Spectral gap of a quantum graph with 14 vertices and 22 wires

The wires are AB, BC, BF, CF, EH, FH, IL of length 1; AG, CD, DE, JK, JM of length 2; AE, CK, DG, DK, EI, FI, GH, GJ, HL, LN of length 4. The Hamiltonian is −d²/dx², with ψ continuous and outgoing slopes that add up to zero at each vertex, so λ₁ = 0. Bound the gap λ₂. How far does it fall when a wire is cut at its midpoint?

Bounds are rounded outwards (lower ones down, upper ones up). Percentages and ratios come from the printed bounds.

Cutting JM or LN disconnects the graph, so rearrangement compares it only with an interval of the same length 57 (Nicaise): λ₂ ≥ π²/3249 ≥ 0.00303.

From above, take ψ linear on each wire, with A = −1, B = 0, C = −1, D = −2, E = 1, F = 0, G = −3, H = 1, I = 6, J = −7, K = −5, L = 7, M = −7, N = 12.

wire | ℓ | ∫ψ′² | ∫ψ | ∫ψ²
AB | 1 | 1 | −1/2 | 1/3
AE | 4 | 1 | 0 | 4/3
AG | 2 | 2 | −4 | 26/3
BC | 1 | 1 | −1/2 | 1/3
BF | 1 | 0 | 0 | 0
CD | 2 | 1/2 | −3 | 14/3
CF | 1 | 1 | −1/2 | 1/3
CK | 4 | 4 | −12 | 124/3
DE | 2 | 9/2 | −1 | 2
DG | 4 | 1/4 | −10 | 76/3
DK | 4 | 9/4 | −14 | 52
EH | 1 | 0 | 1 | 1
EI | 4 | 25/4 | 14 | 172/3
FH | 1 | 1 | 1/2 | 1/3
FI | 4 | 9 | 12 | 48
GH | 4 | 4 | −4 | 28/3
GJ | 4 | 4 | −20 | 316/3
HL | 4 | 9 | 16 | 76
IL | 1 | 1 | 13/2 | 127/3
JK | 2 | 2 | −12 | 218/3
JM | 2 | 0 | −14 | 98
LN | 4 | 25/4 | 38 | 1108/3
all | 57 | 60 | −15/2 | 1016

With its mean removed, λ₂ ≤ 60/(1016 − (−15/2)²/57) = 4560/77141 ≤ 0.05912.

On all such functions, ∫ψ′² − 0.054∫ψ² has the diagonal (1.624, 2.946, 2.606, 1.284, 1.802, 3.124, 0.998, 2.32, 1.338, 1.106, 0.82, 1.338, 0.464, 0.178) and the off-diagonals −1.009 for ℓ = 1, −0.518 for ℓ = 2 and −0.286 for ℓ = 4. Of its pivots 1.62, 2.32, 2.17, 1.16, 1.49, 1.56, 0.549, −0.356, 2.35, 1.22, 1.30, 0.745, 0.163, 0.016, one is negative, so these functions' gap exceeds 0.054. The rest of a general ψ vanishes at the vertices, adds its energy without a cross term, and costs at least π²/16. By Cauchy–Schwarz, 1/λ₂ ≤ 1/0.054 + 16/π², so λ₂ ≥ 0.04965. Dividing the wires into equal elements, the same two arguments give:

length | nodes | lower | upper | width/upper | time
1 | 49 | 0.05321 | 0.05351 | 0.56% | 4 ms
1/2 | 106 | 0.053254 | 0.053327 | 0.14% | 7 ms
1/4 | 220 | 0.053263 | 0.053282 | 0.036% | 50 ms
1/8 | 448 | 0.0532663 | 0.0532709 | 0.0086% | 0.2 s

On a wire of length ℓ, a solution of energy k² is fixed by its end values, which allows an exact count. The number of levels below k² is Σ⌊kℓ/π⌋ plus the number of negative Gaussian pivots of the vertex matrix with diagonal Σ cot kℓ and off-diagonals −1/sin kℓ.

Here every kℓ is below π, so only the pivots count.

k | pivots, A to N | count
0.23079 | 7.02, 10.0, 9.38, 5.00, 6.40, 6.72, 2.30, −1.96, 9.35, 5.20, 5.29, 3.11, 0.678, 0.00011 | 1
0.2308 | 7.02, 10.0, 9.38, 5.00, 6.40, 6.72, 2.30, −1.96, 9.35, 5.19, 5.28, 3.11, 0.678, −5.0×10⁻⁵ | 2

The count alone gives 0.0532640 ≤ λ₂ ≤ 0.0532687, and its lower bound is 18 times the first one. The elements' best lower bound is sharper, so in all 0.0532663 ≤ λ₂ ≤ 0.0532687.

A cut only removes a constraint, so it cannot raise λ₂. The same count is repeated for each wire that lies on a loop.

cut | trial ψ at its vertices | new λ₂ ≥ | new λ₂ ≤ | change of midpoint
FI | 0, 6 | 0.041531 | 0.041532 | −22%
HL | 1, 7 | 0.038032 | 0.038034 | −29%
EI | 1, 6 | 0.042894 | 0.042895 | −19%
CK | −1, −5 | 0.043649 | 0.043651 | −18%
GH | −3, 1 | 0.047292 | 0.047294 | −11%
GJ | −3, −7 | 0.038795 | 0.038796 | −27%
DE | −2, 1 | 0.045451 | 0.045452 | −15%
DK | −2, −5 | 0.046266 | 0.046267 | −13%
AE | −1, 1 | 0.051699 | 0.051700 | −2.9%
AG | −1, −3 | 0.049411 | 0.049412 | −7.2%
JK | −7, −5 | 0.041009 | 0.041010 | −23%
AB | −1, 0 | 0.052171 | 0.052172 | −2.1%
BC | 0, −1 | 0.052810 | 0.052811 | −0.86%
CD | −1, −2 | 0.052524 | 0.052525 | −1.4%
CF | −1, 0 | 0.049150 | 0.049151 | −7.7%
DG | −2, −3 | 0.052895 | 0.052897 | −0.70%
FH | 0, 1 | 0.051508 | 0.051509 | −3.3%
IL | 6, 7 | 0.035015 | 0.035016 | −34%
BF | 0, 0 | 0.051268 | 0.051269 | −3.8%
EH | 1, 1 | 0.053036 | 0.053037 | −0.43%

Among these, the largest fall is 34%, for IL.